Charge transfer with four strictly correlated electrons on 9 sites of a Lieb lattice

A finite lattice model has four electrons, at most one per site. The sites are A (0,0), B (1,0), C (1,1), D (0,2), E (1,2), F (2,2), G (1,3), H (1,4), J (2,4):

  A B
    C
  D E F
    G
    H J

The Coulomb pair energy 36/r is rounded to w = 36, 25, 18, 16, 13, 12, 11, 9, 9, 8 at squared distances r² = 1, 2, 4, 5, 8, 9, 10, 16, 17, 20. For 0 ≤ x ≤ 1 the mean occupations are ρ = A 1 − x, B 0.8, C 0.5, D 0.6, E 0.4, F 0.2, G 0.3, H 0.2, J x. A plan is a mixture of configurations (lists of occupied sites) with these means, and V(x) is the least mean repulsion of any plan.

The pair energies are
   B  C  D  E  F  G  H  J
A 36 25 18 16 13 11  9  8
B    36 16 18 16 12  9  9
C       25 36 25 18 12 11
D          36 18 25 16 13
E             36 36 18 16
F                25 16 18
G                   36 25
H                      36

Lower bounds. For a potential u on the sites, let c be the least of repulsion minus summed u over the 126 configurations. Averaging over a plan gives V(x) ≥ c + Σ u_i ρ_i(x), a line of slope u_J − u_A. Each u below is optimal at the stated x, and a configuration that attains c is in brackets.
1. At x = 0, u = (46, 55, 62, 39, 47, 24, 22, 5, 0) has c = 138 − 185 = −47 (ABCG) and Σuρ = 175.6 − 46x, so V ≥ 128.6 − 46x.
2. At x = 1, u = (0, 13, 33, 18, 31, 13, 19, 16, 15) has c = 98 − 67 = 31 (ACGJ) and Σuρ = 61.6 + 15x, so V ≥ 92.6 + 15x.
3. Lines 1 and 2 cross at x ≈ 0.59, where u = (19, 29, 38, 24, 36, 16, 22, 3, 0) has c = 106 − 87 = 19 (ABEH) and Σuρ = 100.4 − 19x, so V ≥ 119.4 − 19x.
4. Lines 1 and 3 cross at x ≈ 0.34, where u = (29, 39, 46, 29, 39, 24, 22, 3, 0) has c = 117 − 121 = −4 (ABDF) and Σuρ = 128.2 − 29x, so V ≥ 124.2 − 29x.
5. Lines 2 and 3 cross at x ≈ 0.79, where u = (16, 29, 38, 21, 36, 18, 22, 1, 0) has c = 103 − 81 = 22 (ABEJ) and Σuρ = 95.6 − 16x, so V ≥ 117.6 − 16x.
6. Lines 1 and 4 cross at x ≈ 0.26, where u = (43, 53, 60, 37, 47, 24, 22, 3, 0) has c = 138 − 178 = −40 (ABCG) and Σuρ = 168.4 − 43x, so V ≥ 128.4 − 43x.
7. Lines 3 and 4 cross at x = 0.48, where u = (27, 37, 46, 29, 41, 24, 22, 3, 0) has c = 106 − 108 = −2 (ABEH) and Σuρ = 125.4 − 27x, so V ≥ 123.4 − 27x.
8. Lines 2 and 5 cross at x ≈ 0.81, where u = (0, 13, 33, 16, 31, 13, 17, 14, 13) has c = 112 − 77 = 35 (ACEJ) and Σuρ = 59.4 + 13x, so V ≥ 94.4 + 13x.
9. Lines 1 and 6 cross at x ≈ 0.07, where u = (44, 54, 61, 38, 47, 24, 22, 4, 0) has c = 138 − 181 = −43 (ABCG) and Σuρ = 171.5 − 44x, so V ≥ 128.5 − 44x.

Upper bounds. At both ends, and wherever the highest line changes, a plan attains it:
x = 0: 0.3 ABCG + 0.3 ABDE + 0.1 ABDF + 0.1 ABEH + 0.1 ACDF + 0.1 ACDH costs 0.3·138 + 0.3·140 + 0.1·117 + 0.1·106 + 0.1·124 + 0.1·105 = 128.6.
Lines 1 and 9, x = 0.1/2 = 0.05: 0.25 ABCG + 0.25 ABDE + 0.15 ABEH + 0.1 ABDF + 0.1 ACDF + 0.05 ACDG + 0.05 ACDJ + 0.05 BCDH costs 0.25·138 + 0.25·140 + 0.15·106 + 0.1·117 + 0.1·124 + 0.05·122 + 0.05·100 + 0.05·114 = 126.3.
Lines 9 and 6, x = 0.1: 0.2 ABCG + 0.2 ABDE + 0.2 ABEH + 0.1 ABDF + 0.1 ACDF + 0.1 ACDJ + 0.1 BCDG costs 0.2·138 + 0.2·140 + 0.2·106 + 0.1·117 + 0.1·124 + 0.1·100 + 0.1·132 = 124.1.
Lines 6 and 4, x = 4.2/14 = 0.3: 0.3 BCDG + 0.2 ABEH + 0.2 ABEJ + 0.1 ABDF + 0.1 ACDF + 0.1 ACDJ costs 0.3·132 + 0.2·106 + 0.2·103 + 0.1·117 + 0.1·124 + 0.1·100 = 115.5.
Lines 4 and 7, x = 0.8/2 = 0.4: 0.3 ABEJ + 0.3 BCDG + 0.1 ABEH + 0.1 ACDF + 0.1 ACDJ + 0.1 BDFH costs 0.3·103 + 0.3·132 + 0.1·106 + 0.1·124 + 0.1·100 + 0.1·91 = 112.6.
Lines 7 and 3, x = 4/8 = 0.5: 0.3 ABEJ + 0.3 BCDG + 0.2 BDFH + 0.1 ACDJ + 0.1 ACEJ costs 0.3·103 + 0.3·132 + 0.2·91 + 0.1·100 + 0.1·112 = 109.9.
Lines 3 and 5, x = 1.8/3 = 0.6: 0.2 ABEJ + 0.2 BCDG + 0.2 BDFH + 0.1 ACEJ + 0.1 ACGJ + 0.1 BCDJ + 0.1 BDEJ costs 0.2·103 + 0.2·132 + 0.2·91 + 0.1·112 + 0.1·98 + 0.1·110 + 0.1·108 = 108.
Lines 5 and 8, x = 23.2/29 = 0.8: 0.3 BDEJ + 0.2 BCGJ + 0.2 BDFH + 0.1 ACEJ + 0.1 ACGJ + 0.1 BCDJ costs 0.3·108 + 0.2·111 + 0.2·91 + 0.1·112 + 0.1·98 + 0.1·110 = 104.8.
Lines 8 and 2, x = 1.8/2 = 0.9: 0.3 BDEJ + 0.2 BCGJ + 0.1 ACGJ + 0.1 BCDJ + 0.1 BDFH + 0.1 BEHJ + 0.1 CDFJ costs 0.3·108 + 0.2·111 + 0.1·98 + 0.1·110 + 0.1·91 + 0.1·106 + 0.1·110 = 106.1.
x = 1: 0.3 BCGJ + 0.3 BDEJ + 0.1 BDFJ + 0.1 BEHJ + 0.1 CDFJ + 0.1 CDHJ costs 0.3·111 + 0.3·108 + 0.1·90 + 0.1·106 + 0.1·110 + 0.1·113 = 107.6.
Mixing neighbouring plans attains it in between, so V is exact throughout. Its greatest sag below its end-to-end chord is 8.2, and relative to that the largest gap was 82% with 2 lines, 17% with 3, 7.0% with 4 or 5, 2.3% with 6 or 7 and 0.41% with 8.

At a kink two potentials are optimal, so their difference stops a combination of counts n from fluctuating:
x | slope | in every optimal plan
0.05 | −46 → −44 | n(EFGJ) − n(A) = 0
0.1 | −44 → −43 | n(EFGJ) = 1
0.3 | −43 → −29 | 7n(ABC) + 4n(DE) = 18
0.4 | −29 → −27 | n(E) − n(AB) = −1
0.5 | −27 → −19 | 8n(GHJ) + 3n(DE) = 11
0.6 | −19 → −16 | 2n(F) − 2n(H) − 3n(AD) = −3, and also n(AD) = 1
0.8 | −16 → 13 | 18n(HJ) − 11n(AB) = 7
0.9 | 13 → 15 | n(DGHJ) = 2
For any bias b between −16 and 13, V(x) − bx is least at x = 0.8.